A strict-correlation bound on the ground state of two electrons hopping on 10 sites of a body-centred cubic lattice

A finite lattice model has two spin-polarized electrons, at most one per site. With coordinates in units of 1/√3, the sites are A (0,0,0), B (2,0,0), C (1,1,1), D (1,3,1), E (0,2,2), F (1,3,3), G (1,5,3), H (0,2,4), J (0,4,4), K (1,3,5). The Coulomb pair energy 100/r is rounded to w = 100, 87, 61, 52, 50, 43, 40, 39, 35, 31, 29, 29 at squared distances r² = 1, 4/3, 8/3, 11/3, 4, 16/3, 19/3, 20/3, 8, 32/3, 35/3, 12. A neutralizing background, −(1/5)Σ_j w_ij, gives the rounded site energies v = A −94, B −90, C −124, D −117, E −133, F −140, G −102, H −121, J −120, K −108. With n_i counting the particles on site i, the Hamiltonian is Ĥ = T + Σ v_i n_i + W, where W is the total repulsion and T hops with amplitude −t = −15 along the bonds AC, BC, CE, DE, EF, FH, FJ, GJ, HK, JK. E₀ is its lowest eigenvalue.

Bounds are rounded outwards (lower ones down, upper ones up). Gaps come from the printed numbers.

The pair energies are
   B   C  D   E   F  G   H   J   K
A 87 100 52  61  40 29  39  31  29
B    100 52  50  40 29  35  29  29
C        87 100  61 39  52  40  39
D           100  87 61  52  52  43
E               100 52  87  61  52
F                   87 100 100  87
G                       52 100  61
H                           87 100
J                              100

Upper bounds. Without hopping, the best configuration (list of occupied sites) is CJ, with repulsion 40 and site energy −244, so E₀ ≤ −204. A trial vector from diagonalizing 45 states gives E₀ ≤ −252.01, with ⟨n⟩ = A 0.11, B 0.09, C 0.60, D 0.02, E 0.18, F 0.29, G 0.05, H 0.12, J 0.38, K 0.16. Gaps are relative to the 48.01 that hopping gains.

Lower bounds. For any potential u, Ĥ = (T + Σ (v_i + u_i) n_i) + (W − Σ u_i n_i). The first part describes free fermions, and is at least the sum of its lowest filled levels, which are rounded down here. The second is classical, and is at least its minimum over the 45 configurations.
1. Take u = 0. The filled levels sum to −164.41 − 147.30 = −311.71. The classical minimum is 29, at AG (tied with AK, BG, BJ and BK). So E₀ ≥ −282.71 (gap 64%).
2. Take u = −v, which leaves bare hopping. The filled levels sum to −35.36 − 26.87 = −62.23. The classical minimum is 40 − 244 = −204, at CJ. So E₀ ≥ −266.23 (gap 30%).
3. Take the mean field of the trial occupations, Σ_{j≠i} w_ij ⟨n_j⟩, rounded and shifted: u = (27, 26, 0, 55, 60, 46, 32, 49, 15, 31). The filled levels sum to −134.97 − 125.37 = −260.34. The classical minimum is 52 − 104 = −52, at DH. So E₀ ≥ −312.34 (gap 126%).
4. Maximize over u, which is Kohn–Sham theory with the strictly correlated functional, and round: u = (0, 0, 21, 21, 41, 41, 12, 32, 20, 12). The filled levels sum to −131.94 − 124.27 = −256.21. The classical minimum is 40 − 41 = −1, at AF (tied with BF, CF, CH, CJ, DH, EG and EK). So E₀ ≥ −257.21 (gap 11%).

Before u is rounded, mixtures of the free ground states and of the classical minima share one density, A 0.12, B 0.09, C 0.51, D 0.05, E 0.24, F 0.29, G 0.05, H 0.12, J 0.36, K 0.18 (uncertified; rounding makes them total 2.01). The determinant of the filled levels is itself a trial state, with energy at most −250.2. The gap of 5.20 has two sources: the trial vector lies 1.15 above step 4's sum of levels and 4.05 above its classical minimum. Eight of the vector's likeliest configurations are
configuration | repulsion W | Σu | W − Σu above its minimum | probability
CJ | 40 | 41 | 0 | 0.223
CF | 61 | 62 | 0 | 0.180
CK | 39 | 33 | 7 | 0.087
EJ | 61 | 61 | 1 | 0.076
CH | 52 | 53 | 0 | 0.074
AF | 40 | 41 | 0 | 0.040
EK | 52 | 53 | 0 | 0.038
BF | 40 | 41 | 0 | 0.034

Changing the hopping, with u optimized anew and each gap relative to that hopping's gain:
t | E₀ ≥, with u = 0 | E₀ ≥, best u | E₀ ≤ | gap
2 | −245.1 | −207.50 | −206.80 | 25%
5 | −250.4 | −217.47 | −215.02 | 22%
15 | −282.8 | −257.21 | −252.01 | 11%
20 | −301.8 | −277.68 | −271.94 | 8.4%
50 | −422.4 | −401.62 | −394.70 | 3.6%
200 | −1042.3 | −1023.51 | −1015.90 | 0.94%